Free energy of the lattice gas with at most three particles to a bond on the stacked honeycomb lattice

The infinite stacked honeycomb lattice has sites A and B in each cell (x,y,z). The bonds are A–A(0,0,1), A–B, A–B(−1,0,0), A–B(0,−1,0), B–B(0,0,1) and their translates, where a bare letter means cell 0. Each site holds n = 0 to 3 particles, and cᵢⱼ is 1 if nᵢ + nⱼ > 3 and otherwise 0. The Boltzmann weight has a factor (1 − cᵢⱼ) for each bond and 2^nᵢ for each site. Z sums these weights on a box of N sites with free boundaries. Bound p = lim (ln Z)/N, which is −βf per site.

Bounds are rounded outwards (lower ones down, upper ones up), and the gaps between them come from the printed numbers.

Label sublattices by z mod 2, and give the states 0, 1, 2, 3 independent probabilities (1/7, 2/7, 4/7, 0) on A₀ and B₁; (1/3, 2/3, 0, 0) on A₁ and B₀, which breaks no exclusion. By Gibbs–Bogoliubov, p is at least any state's entropy plus its mean log weight, here 0.7961 + (22/21) ln 2, so p ≥ 1.5222.

Order the sites by z, then y, then x, then letter, and write the weight as a product of one factor W per site, which depends on that site and on a few earlier ones, its shield. Summing over the last site turns its W into a number R(shield), and so on backwards, so each site multiplies Z by between min R and max R. Moving a positive factor from some sites in one W to their translates in another leaves p unchanged, and can make R more even. Each site is numbered 0, and its shield 1, 2, … is the first k of its list, but always includes those before the semicolon, with which it interacts.
A: B(−1,0,0), B(0,−1,0), A(0,0,−1); B(0,0,−1), B(1,−1,0), A(0,1,−1), A(1,0,−1)
B: A, B(0,0,−1); B(1,−1,0), A(0,1,−1), A(1,0,−1), B(0,1,−1), B(1,0,−1)
States that break an exclusion within the shield cannot occur, and are left out.

With nothing moved, only the sites that interact with site 0 matter.
A: W = (1 − c₀₁)(1 − c₀₂)(1 − c₀₃) · 2^n₀. The 64 sums run from R(003) = 1 to R(000) = 1 + 2 + 4 + 8 = 15.
B: W = (1 − c₀₁)(1 − c₀₂) · 2^n₀, so R(00) = 1 + 2 + 4 + 8 = 15, R(01) = R(10) = R(11) = 1 + 2 + 4 = 7, R(02) = R(12) = R(20) = R(21) = R(22) = 1 + 2 = 3, and otherwise R = 1.
Hence 1 × 1 ≤ e^(2p) ≤ 15 × 15, and 0.000 ≤ p ≤ 2.709.

At k = 2, move factors from 3 of A to 0 of A; 1 of A to 0 of B; 2 of A to 0 of B; 1 of B to 0 of A and 2 of B to 0 of B.
A: W = (1 − c₀₁)(1 − c₀₂)(1 − c₀₃) · 2^n₀ · (9/11)^(n₀ − n₃) · (15/14)^(n₁² + n₂²) · (10/11)^(n₀²). The 64 sums run from R(003) = 1.826 to R(222) = 2.594 + 3.859 = 6.453.
B: W = (1 − c₀₁)(1 − c₀₂) · 2^n₀ · (14/15)^(2n₀²) · (11/10)^(−n₀² + n₁² + n₂²), so R(00) = 5.137, R(01) = R(10) = 4.573, R(02) = R(20) = 3.783, R(03) = R(30) = 2.358, R(11) = 5.030, R(12) = R(21) = 4.161, R(13) = R(31) = 2.594, R(22) = 5.539, R(23) = R(32) = 3.452, R(33) = 5.560.
Hence, rounding outwards, 1.825 × 2.357 ≤ e^(2p) ≤ 6.454 × 5.560, and 0.729 ≤ p ≤ 1.791.

Next, arbitrary moved factors are optimized for each side separately, the lower one by a local search. The upper bound is then the Markov entropy decomposition, which replaces the entropy per site by that of a site given its shield. Gaps are relative to Δ ≈ 1.55, the midpoint of the best bounds.
k | shield states | p ≥ | p ≤ | gap/Δ | time
2 | 80 | 1.494 | 1.737 | 16% | 0.09 s
3 | 128 | 1.494 | 1.651 | 10% | 0.2 s
4 | 320 | 1.494 | 1.599 | 6.8% | 0.3 s
5 | 1,120 | 1.494 | 1.571 | 5.0% | 0.7 s
6 | 3,280 | 1.494 | 1.571 | 5.0% | 2 s
7 | 10,336 | 1.494 | 1.570 | 4.9% | 7 s

Adding B(1,−1,0) for B at k = 3 divides the gap by 1.5, while adding A(0,1,−1) for A and B(0,1,−1) for B at k = 6 doesn't change it to the digits shown. The local search found no better lower bound with the larger shields, to the digits shown. No lower bound in the table beats the product state's, so the result is 1.5222 ≤ p ≤ 1.570. The Bethe approximation, 1.5387, is not excluded by the bounds. At k = 4, the upper bound is 2.709 with nothing moved, 1.737 with one-site factors and 1.599 with pairs, as with all factors.

The local distribution that attains the k = 7 upper bound has, uncertified, ⟨nᵢ⟩ = 1.010, against 1.048 in the product state. With the weight 2^(nᵢ) changed to w^(nᵢ), the bounds on p are these.
w | product state ≥ | k = 4 ≥ | k = 4 ≤
5/4 | 1.074 | 1.099 | 1.160
3/2 | 1.237 | 1.245 | 1.321
5/3 | 1.337 | 1.334 | 1.420
2 | 1.522 | 1.494 | 1.599
5/2 | 1.764 | 1.699 | 1.833
3 | 1.975 | 1.867 | 2.036
5 | 2.524 | 2.322 | 2.650